A quantum Hall bilayer at total filling 2/3 of bilayer graphene's N = 2 Landau level, with bare Coulomb repulsion

Spin-polarized electrons, half in each of two infinite planes, are confined to bilayer graphene's N = 2 Landau level, at total filling ν = 2/3, with no tunnelling. Lengths are in magnetic lengths ℓ, and energies in e²/ℓ. The pair potential is v(r) = 1/r, with transform v̂(k) = 2π/k. The level's form factor is F = 1 − (1/2)x + (1/16)x², with x = k². Between the layers it is v_o = v(√(r² + d²)), for separations d = 0.5, 1.5 and 4. We bound ε, the least interaction energy per particle less the uniform mean field, in this projected model.

Bounds are rounded outwards: lower ones and their terms down, and upper ones (the trial states' energies) up. Gaps and percentages come from the printed numbers.

A particle has on average aₘ ≥ 0 partners of relative angular momentum m in its own layer, and bₘ ≥ 0 in the other. The guiding centres Rⱼ have three nonnegative structure factors s = ⟨|Σⱼσⱼ exp(ik·Rⱼ)|²⟩/N, averaged over angles. In s₊, σ = 1 and the mean density's peak is removed; in s₋, σ = ±1 by layer; and in sₓ, σ flips the layer. With [f] = ∫s f exp(−x/2) dx, x = k² and Laguerre's Lₘ(x),

aₘ = 2/3 − 2(−1)ᵐ + ([Lₘ]₊ + [Lₘ]₋)/2, bₘ = 2/3 + ([Lₘ]₊ − [Lₘ]₋)/2, [Lₘ]ₓ = (−1)ᵐ(2 − bₘ).

The last relation holds because swapping a pair's labels is, by the statistics, swapping its positions. Likewise aₘ = 0 for even m. With U_± = F²(v̂ ± v̂_o)/(8π), ε = ε₀ + ([U₊]₊ + [U₋]₋)/2, where ε₀ = −½∫(U₊ + U₋) exp(−x/2) dx = −0.37453, rounded down. Since s ≥ 0, any W ≤ U has [W] ≤ [U], and any Y ≥ 0 has [Y] ≥ 0. A certificate is a W whose moment the constraints bound from below. Interval arithmetic proves each inequality for all x > 0.

d = 0.5.
W₊ = 0.03504L₀ + 0.01795L₁ + 0.01304L₂ + 0.00569L₄ + 0.000315L₅ = 0.072035 − 0.068365x + 0.05033x²/2 − 0.02591x³/6 + 0.007265x⁴/24 − 0.000315x⁵/120 ≤ U₊
W₋ = 0.03366L₀ + 0.01795L₁ + 0.01211L₂ + 0.00514L₄ + 0.000315L₅ = 0.069175 − 0.064305x + 0.0461x²/2 − 0.02371x³/6 + 0.006715x⁴/24 − 0.000315x⁵/120 ≤ U₋
Y = 0.00001L₀ ≥ 0

x | 0.5 | 1 | 2.1 | 3.2 | 5.2 | 8.3 | 8.8 | 15
U₊ | 0.3528 | 0.1271 | 0.0130 | 0.0003 | 0.0012 | 0.1433 | 0.2144 | 4.224
W₊ | 0.0436 | 0.0248 | 0.0052 | 0.0003 | 0.0012 | 0.1023 | 0.1532 | 3.466
U₋ | 0.0617 | 0.0311 | 0.0045 | 0.0001 | 0.0006 | 0.0884 | 0.1351 | 3.159
W₋ | 0.0423 | 0.0242 | 0.0045 | −0.0016 | −0.0030 | 0.0883 | 0.1347 | 3.125
Y | 0.00001 | 0.00001 | 0.00001 | 0.00001 | 0.00001 | 0.00001 | 0.00001 | 0.00001

So [W₊]₊ + [W₋]₋ − [Y]ₓ = 0.13628 − 0.14407ν + 0.00139b₀ + 0.0359a₁ + 0.00093b₂ + 0.00055b₄ + 0.00063a₅, and ε ≥ −0.37453 + 0.02011 = −0.35442.

d = 1.5.
W₊ = 0.046715L₀ + 0.023915L₁ + 0.01544L₂ + 0.00584L₄ + 0.00045L₅ = 0.09236 − 0.080405x + 0.05498x²/2 − 0.02786x³/6 + 0.00809x⁴/24 − 0.00045x⁵/120 ≤ U₊
W₋ = 0.045915L₀ + 0.023915L₁ + 0.01537L₂ + 0.00584L₄ + 0.00045L₅ = 0.09149 − 0.080265x + 0.05491x²/2 − 0.02786x³/6 + 0.00809x⁴/24 − 0.00045x⁵/120 ≤ U₋
Y = 0.00001L₀ ≥ 0

x | 0.5 | 1 | 2.3 | 2.5 | 4 | 7.4 | 7.7 | 9.4
U₊ | 0.2790 | 0.0968 | 0.0059 | 0.0034 | 0 | 0.0488 | 0.0670 | 0.2736
W₊ | 0.0585 | 0.0351 | 0.0055 | 0.0034 | −0.0041 | 0.0487 | 0.0667 | 0.2655
U₋ | 0.1355 | 0.0615 | 0.0048 | 0.0028 | 0 | 0.0472 | 0.0649 | 0.2681
W₋ | 0.0577 | 0.0344 | 0.0048 | 0.0027 | −0.0050 | 0.0470 | 0.0649 | 0.2628
Y | 0.00001 | 0.00001 | 0.00001 | 0.00001 | 0.00001 | 0.00001 | 0.00001 | 0.00001

So [W₊]₊ + [W₋]₋ − [Y]ₓ = 0.17276 − 0.18472ν + 0.00081b₀ + 0.04783a₁ + 0.00007b₂ + 0.0009a₅, and ε ≥ −0.37453 + 0.02480 = −0.34973.

d = 4.
W₊ = 0.0476L₀ + 0.0247L₁ + 0.0156L₂ + 0.0058L₄ + 0.00045L₅ = 0.09415 − 0.08135x + 0.0549x²/2 − 0.0277x³/6 + 0.00805x⁴/24 − 0.00045x⁵/120 ≤ U₊
W₋ = W₊ ≤ U₋
Y = 0.0001L₀ ≥ 0

x | 0.5 | 1 | 2 | 2.4 | 4 | 7.7 | 7.8 | 9
U₊ | 0.2195 | 0.0806 | 0.0111 | 0.0041 | 0 | 0.0660 | 0.0729 | 0.2035
W₊ | 0.0598 | 0.0360 | 0.0096 | 0.0040 | −0.0055 | 0.0652 | 0.0721 | 0.1991
U₋ | 0.1950 | 0.0777 | 0.0110 | 0.0041 | 0 | 0.0660 | 0.0729 | 0.2034
Y | 0.0001 | 0.0001 | 0.0001 | 0.0001 | 0.0001 | 0.0001 | 0.0001 | 0.0001

So [W₊]₊ + [W₋]₋ − [Y]ₓ = 0.1752 − 0.1883ν + 0.0001b₀ + 0.0494a₁ + 0.0009a₅, and ε ≥ −0.37453 + 0.02483 = −0.34970.

Upper bounds come from Hartree–Fock states. In a coherent one every electron is in the layers' even superposition, and in a staggered one each layer has its own shifted copy of the pattern. One crystal that converged poorly is left out.

State | d = 0.5 | d = 1.5 | d = 4
coherent uniform occupation | −0.2207 | −0.1917 | −0.1610
coherent stripes | −0.2961 (period 4.7) | −0.2588 (period 4.7) | −0.2172 (period 4.7)
coherent triangular Wigner crystal | −0.3077 (of holes) | −0.2686 (of holes) | −0.2253 (of holes)
coherent triangular crystal of 2-particle bubbles | −0.2965 (of holes) | −0.2600 (of holes) | −0.2178 (of holes)
coherent triangular crystal of 3-particle bubbles | −0.2787 (of holes) | −0.2462 (of holes) | −0.2069 (of holes)
coherent triangular crystal of 4-particle bubbles | −0.2593 (of holes) | −0.2310 (of holes) | –
staggered stripes | −0.2909 (period 5.5) | −0.2868 (period 4.7) | −0.2860 (period 4.6)
staggered triangular Wigner crystal | −0.3134 | −0.3131 | −0.3131
staggered square Wigner crystal | −0.3127 | −0.3116 | −0.3113
staggered square crystal of 2-particle bubbles | −0.2995 | −0.2861 | −0.2795

Optimized lower bounds follow, first from the pair constraints up to a given m, and last with one group of them left out.

Constraints | d = 0.5 | d = 1.5 | d = 4 | Time
s ≥ 0 alone | −0.3746 | −0.3746 | −0.3746 | –
m ≤ 1 | −0.3740 | −0.3739 | −0.3738 | 0.1 s
m ≤ 3 | −0.3666 | −0.3632 | −0.3623 | 0.2 s
m ≤ 5 | −0.3544 | −0.3497 | −0.3493 | 0.2 s
m ≤ 7 | −0.3537 | −0.3485 | −0.3479 | 0.3 s
m ≤ 11 | −0.3531 | −0.3480 | −0.3474 | 0.4 s
m ≤ 15 | −0.3531 | −0.3477 | −0.3470 | 0.7 s
m ≤ 19 | −0.3531 | −0.3476 | −0.3469 | 0.8 s
m ≤ 19 without the statistics' zeros | −0.3533 | −0.3491 | −0.3486 | –
m ≤ 18 without aₘ ≥ 0 | −0.3717 | −0.3715 | −0.3715 | –
m ≤ 19 without bₘ ≥ 0 | −0.3541 | −0.3479 | −0.3469 | –
m ≤ 19 without sₓ ≥ 0 | −0.3531 | −0.3476 | −0.3469 | –

With gaps relative to the best trial energy:
At d = 0.5, −0.3531 ≤ ε ≤ −0.3134 (13%).
At d = 1.5, −0.3476 ≤ ε ≤ −0.3131 (11%).
At d = 4, −0.3469 ≤ ε ≤ −0.3131 (11%).

The first amplitudes at the relaxations' optima are uncertified, and 0 means under 0.0005.

m | 0 | 1 | 2 | 3 | 4 | 5 | 6 | 7
pseudopotential Vₘ in a layer | 0.611 | 0.471 | 0.386 | 0.303 | 0.276 | 0.235 | 0.211 | 0.194
d = 0.5, Vₘ across | 0.510 | 0.413 | 0.346 | 0.292 | 0.259 | 0.230 | 0.209 | 0.193
d = 0.5, aₘ | 0 | 0 | 0 | 1.27 | 0 | 2.15 | 0 | 2.24
d = 0.5, bₘ | 0 | 1.51 | 0 | 2.98 | 0 | 0 | 0 | 0
d = 1.5, Vₘ across | 0.373 | 0.323 | 0.284 | 0.254 | 0.230 | 0.211 | 0.196 | 0.183
d = 1.5, aₘ | 0 | 0 | 0 | 1.46 | 0 | 0.92 | 0 | 4.92
d = 1.5, bₘ | 0 | 1.32 | 1.01 | 1.84 | 0 | 0 | 0 | 0
d = 4, Vₘ across | 0.210 | 0.197 | 0.186 | 0.176 | 0.167 | 0.159 | 0.153 | 0.147
d = 4, aₘ | 0 | 0 | 0 | 1.19 | 0 | 1.82 | 0 | 4.13
d = 4, bₘ | 0 | 0.91 | 2.75 | 0 | 0 | 0 | 0 | 0.71